Ground-space overlaps and the gap of a 4-state chain with a matrix-product ground state

On an infinite chain with the states |0⟩, |1⟩, |2⟩, |3⟩, Ω has amplitudes ⋯A(s₁)A(s₂)⋯, where
A(0) = [[0,1], [1,0]]
A(1) = [[1,1], [−1,−1]]
A(2) = [[0,1], [0,2]]
A(3) = [[0,2], [−1,0]]
In H = Σhᵢ, each h projects 2 adjacent sites on the kernel of their density matrix in Ω. Bound the bulk gap Δ.

All bounds are rounded outwards (lower ones down, upper ones up). Percentages come from the printed bounds.

The entries of A(s₁)A(s₂) give the 2-site states that occur in Ω:
(1,1): |00⟩ − |01⟩ − |03⟩ + |10⟩ − |13⟩ + |20⟩ − |21⟩ − |23⟩ + 2|30⟩ − 2|31⟩ − 2|33⟩
(1,2): −|01⟩ + 2|02⟩ + |10⟩ + 3|12⟩ + 2|13⟩ − |21⟩ + 2|22⟩ − 2|31⟩ + 4|32⟩
(2,1): |01⟩ − |10⟩ + |13⟩ + 2|20⟩ − 2|21⟩ − 2|23⟩ − |31⟩
(2,2): |00⟩ + |01⟩ + |02⟩ + 2|03⟩ − |10⟩ − 3|12⟩ − 2|13⟩ − 2|21⟩ + 4|22⟩ − |30⟩ − |31⟩ − |32⟩ − 2|33⟩
They span 4 of 16 dimensions. Products of length 1 span all 2×2 matrices and 2 sites have exactly 4 zero-energy states. So on any longer stretch those differ only by their end indices, and Ω is the infinite chain's only one.

Lower bounds. Let εₘ be the least nonzero level of m consecutive terms with open ends. Terms more than 1 apart commute, so their products are ≥ 0, and ‖h‖ ≤ 1. Squaring the block and adding its translates, as Knabe did, then gives Δ ≥ (mεₘ − 1)/(m − 1). Gosset and Mozgunov's weights j(m + 1 − j) on the terms give (25/21)(ε₄ − 1/5) at m = 4. A semidefinite program also finds a γ for which H² − γH splits into positive m-term pieces and positive distant products, so Δ ≥ γ.
m | largest matrix | εₘ ≥ | Knabe | Gosset–Mozgunov | unknowns in the program | γ | seconds
2 | 63 | 0.4175 | none | none | 67 | 0.174 | 0.04
3 | 255 | 0.3227 | none | 0.0315 | 1771 | 0.1964 | 3
4 | 1023 | 0.2802 | 0.0402 | 0.0954 | – | not run | 0.7

The transfer map E(X) = ΣA(s)XA(s)ᵀ is [[1,1,1,7], [−1,−1,−2,1], [−1,−2,−1,1], [3,1,1,5]] on X₁₁,X₁₂,X₂₁,X₂₂. From (x + 3)(x + 2)(x − 1)(x − 8) = 0 its top eigenvalue is λ = 8, with left eigenvector L = [[31,10], [10,79]] and right R = diag(1, 1). The next in modulus is −3, so the correlation length is 1.02.

Inner products of n-site ground states are entries of Eⁿ:
E²: [[20,5,5,44], [5,5,4,−5], [5,4,5,−5], [16,5,5,48]]
E³: [[142,49,49,370], [−19,−13,−14,19], [−19,−14,−13,19], [150,49,49,362]]
E⁴: [[1154,365,365,2942], [65,41,40,−65], [65,40,41,−65], [1138,365,365,2958]]
E⁵: [[9250,3001,3001,23518], [−211,−121,−122,211], [−211,−122,−121,211], [9282,3001,3001,23486]]
They fix δ = ‖G_XY G_YZ − G_XYZ‖, where G projects on the zero-energy states of adjacent stretches X, Y, Z. Following Fannes, Nachtergaele and Werner, cover the chain by blocks XY of m terms, s = |X| = |Z| sites apart. Each is at least εₘ(1 − G), and those projectors add up to an operator with gap at least 1 − 2δ. Averaging over the s placements gives Δ ≥ (s/m)εₘ(1 − 2δ):
2+1+2 sites: δ ≤ 0.598, no bound
2+2+2 sites: δ ≤ 0.252, Δ ≥ (2/3)·0.3227·0.496 ≥ 0.106
3+2+3 sites: δ ≤ 0.245, Δ ≥ (3/4)·0.2802·0.51 ≥ 0.107
Nachtergaele's martingale method instead sorts an excitation by the leftmost site Z at which it leaves the ground space. If YZ has n sites and m terms, X is infinite and δ√n < 1, then Δ ≥ εₘ(1 − δ√n)²/m:
∞+2+1 sites: δ ≤ 0.25, δ√3 ≤ 0.434, Δ ≥ 0.4175·0.566²/2 ≥ 0.0668
∞+3+1 sites: δ ≤ 0.109, δ√4 ≤ 0.218, Δ ≥ 0.3227·0.782²/3 ≥ 0.0657
∞+4+1 sites: δ ≤ 0.0443, δ√5 ≤ 0.1, Δ ≥ 0.2802·0.9²/4 ≥ 0.0567

One site has density matrix [[110,−48,51,−17], [−48,180,−117,111], [51,−117,387,102], [−17,111,102,203]]/880. A single mode Σₓe^(ikx)(Oₓ − ⟨O⟩)Ω is orthogonal to Ω, so Δ is at most its energy f/S, where f and S are the Fourier sums over all x of ⟨O₀†HOₓ⟩ and of the connected Cₓ = ⟨O₀†Oₓ⟩. Cₓ and S come from unrounded values. The 9 best distinct bounds from the |s⟩⟨t|, with k the best multiple of π/2 or π/3 for each O:
O | ⟨O⟩ | C₀, C₁, C₂ | f | k | S | Δ ≤
|0⟩⟨3| | −17/880 | 0.230, −0.0316, 0.00721 | 0.355 − 0.0204 cos k | π | 0.312 | 1.21
|1⟩⟨0| | −3/55 | 0.122, −0.0285, 0.00374 | 0.174 − 0.0487 cos k | π | 53/275 | 1.16
|1⟩⟨1| | 9/44 | 315/1936, −81/1936, 0.0157 | 0.20664 − 0.023824 cos k | π | 261/880 | 0.778
|2⟩⟨0| | 51/880 | 0.122, −0.00336, −0.0137 | 0.138 + 0.0102 cos k | 2π/3 | 0.148 | 0.898
|2⟩⟨1| | −117/880 | 0.187, 0.0322, 0.00725 | 0.231 + 0.0645 cos k | π | 951/6400 | 1.13
|2⟩⟨2| | 387/880 | 0.246, 0.0265, −0.00787 | 0.297 + 0.113 cos k | 2π/3 | 0.233 | 1.04
|2⟩⟨3| | 51/440 | 0.217, −0.0134, 0.0345 | 0.245 + 0.0114 cos k | π | 0.352 | 0.664
|3⟩⟨0| | −17/880 | 0.125, −0.0316, 0.00721 | 0.1648 − 0.02710 cos k | π | 0.2060 | 0.932
|3⟩⟨2| | 51/440 | 0.426, −0.0134, 0.0345 | 0.467 + 0.0512 cos k | π | 0.561 | 0.742
Optimizing a plane wave of one tensor that replaces the A's on 1, 2, 3, 4 sites (12, 48, 192, 768 parameters, 2 s) gives Δ ≤ 0.1998, 0.1983, 0.1983, 0.1983 at k = π.

So 0.1964 ≤ Δ ≤ 0.1983, a width of 0.96% of the upper bound. Overlapping blocks reach 54% of the upper bound, and the martingale method 34%.